Temple and Lehmann bounds for a soft-core van der Waals well in the s wave

In the continuum in three dimensions, H = −∇² + V(r) (ħ = 1, mass ½), with V(r) = −200/(1 + r⁶). Bound the lowest level E with ℓ = 0, using N-term polynomials in r times r e^(−4r) or in r² times r e^(−4r²) as reduced radial functions. Errors are relative to the binding energy.

Bounds are rounded outwards (lower ones down, upper ones up), and Temple's parameter ρ is rounded down. Errors and the gap come from the printed numbers.

Temple's bound, E ≥ ⟨H⟩ − σ²/(ρ − ⟨H⟩) with σ² = ⟨H²⟩ − ⟨H⟩², follows from (H − E)(H − ρ) ≥ 0. It needs a ρ above ⟨H⟩ and no higher than the rest of this sector's spectrum. Interval arithmetic shows V ≥ −0.32 − 222.378156 sech²(0.66r). That Pöschl–Teller potential, a constant plus α²s(s − 1)/sinh²(αr) − α²b(b + 1) sech²(αr) with α = 0.66, s = 1 and b = 22.1, adds −α²(b − s − 2n)² to that constant for n nodes. It therefore has its second level at −0.32 − (0.66·19.1)² ≈ −159.23, so take ρ = −160. For reference, node counting gives −184.187958 < E < −184.187957. The tables give the N-term Ritz upper bound, that state's variance and Temple bound, and Lehmann's lower bound. Brackets give errors from the middle of the node count's interval.

For u = r e^(−4r), Hu/u = 8/r − 16 − 200/(1 + r⁶). ⟨1/r⟩ = 4 and ⟨1/(1 + r⁶)⟩ ≈ 0.9665404, so ⟨H⟩ ≈ −177.3081. The square is 64/r² − 256/r + 256 − 3200/(r(1 + r⁶)) + 6400/(1 + r⁶) + 40000/(1 + r⁶)², so ⟨H²⟩ ≈ 2048.0 − 1024.0 + 256.0 − 12666.3 + 6185.9 + 37773.7 ≈ 32573.3 and σ² ≈ 1135.1. Temple subtracts 1135.1/17.308 ≈ 65.58.
With u normalized and ru added, the matrices of 1, H and H² are S ≈ [[1, 0.375], [0.375, 0.1875]], H ≈ [[−177.308, −67.1607], [−67.1607, −30.9934]] and G ≈ [[32573.3, 12139.3], [12139.3, 5460.12]]. From the unrounded entries, Ritz's equation is λ² + 295.853λ + 21009.4 ≈ 0. Lehmann's bound, the best Temple bound in the span, is the root below ρ of det(G − ρH − λ(H − ρS)), here λ² + 208.545λ − 4836.35 ≈ 0.
N | Ritz | its σ² | its Temple bound | Lehmann
1 | −177.3 (3.7%) | 1135 | −243 (32%) | −243 (32%)
2 | −177.4 (3.7%) | 1010 | −236 (28%) | −230 (25%)
3 | −182.67 (0.82%) | 232 | −193.0 (4.8%) | −190.1 (3.2%)
4 | −183.1 (0.59%) | 357 | −199 (8.0%) | −188.3 (2.2%)
6 | −183.94 (0.13%) | 56.0 | −186.3 (1.1%) | −185.4 (0.66%)
8 | −184.03 (0.086%) | 69.1 | −187.0 (1.5%) | −185.00 (0.44%)
At N = 8 (2.2 s), the Ritz state's innermost 1% of probability carries 65% of σ², and its outermost 1% carries 18%.

For u = r e^(−4r²), Hu/u = 24 − 64r² − 200/(1 + r⁶). ⟨r²⟩ = 3/16 = 0.1875 and ⟨1/(1 + r⁶)⟩ ≈ 0.9789896, so ⟨H⟩ ≈ −183.7979. The square is 576 − 3072r² + 4096r⁴ − 9600/(1 + r⁶) + 25600r²/(1 + r⁶) + 40000/(1 + r⁶)², so ⟨H²⟩ ≈ 576.00 − 576.00 + 240.00 − 9398.30 + 4526.66 + 38440.88 ≈ 33809.24 and σ² ≈ 27.57. Temple subtracts 27.57/23.80 ≈ 1.158.
Adding r²u gives S ≈ [[1, 0.1875], [0.1875, 0.0585938]], H ≈ [[−183.798, −34.6145], [−34.6145, −9.9005]] and G ≈ [[33809.2, 6397.97], [6397.97, 1703.6]]. From the unrounded entries, Ritz's equation is λ² + 328.0834λ + 26518.38 ≈ 0. Lehmann's is λ² + 315.9080λ + 24224.65 ≈ 0.
N | Ritz | its σ² | its Temple bound | Lehmann
1 | −183.79 (0.22%) | 27.6 | −184.96 (0.42%) | −184.96 (0.42%)
2 | −183.82 (0.20%) | 29.6 | −185.07 (0.48%) | −184.88 (0.38%)
3 | −184.151 (0.020%) | 5.35 | −184.38 (0.10%) | −184.36 (0.093%)
4 | −184.1801 (0.0043%) | 1.28 | −184.234 (0.025%) | −184.231 (0.023%)
6 | −184.1866 (0.00074%) | 0.289 | −184.199 (0.0060%) | −184.199 (0.0060%)
8 | −184.18783 (0.000069%) | 0.0370 | −184.1894 (0.00078%) | −184.1894 (0.00078%)
At N = 8 (1.7 s), the Ritz state's innermost 1% of probability carries 7% of σ², and its outermost 1% carries 36%. The node count's ρ = −147.3 would take Lehmann's bound to −184.18837 (0.00022%).

With ρ = −160, the tables give at best −184.1894 ≤ E ≤ −184.18783, a gap of 0.00085%.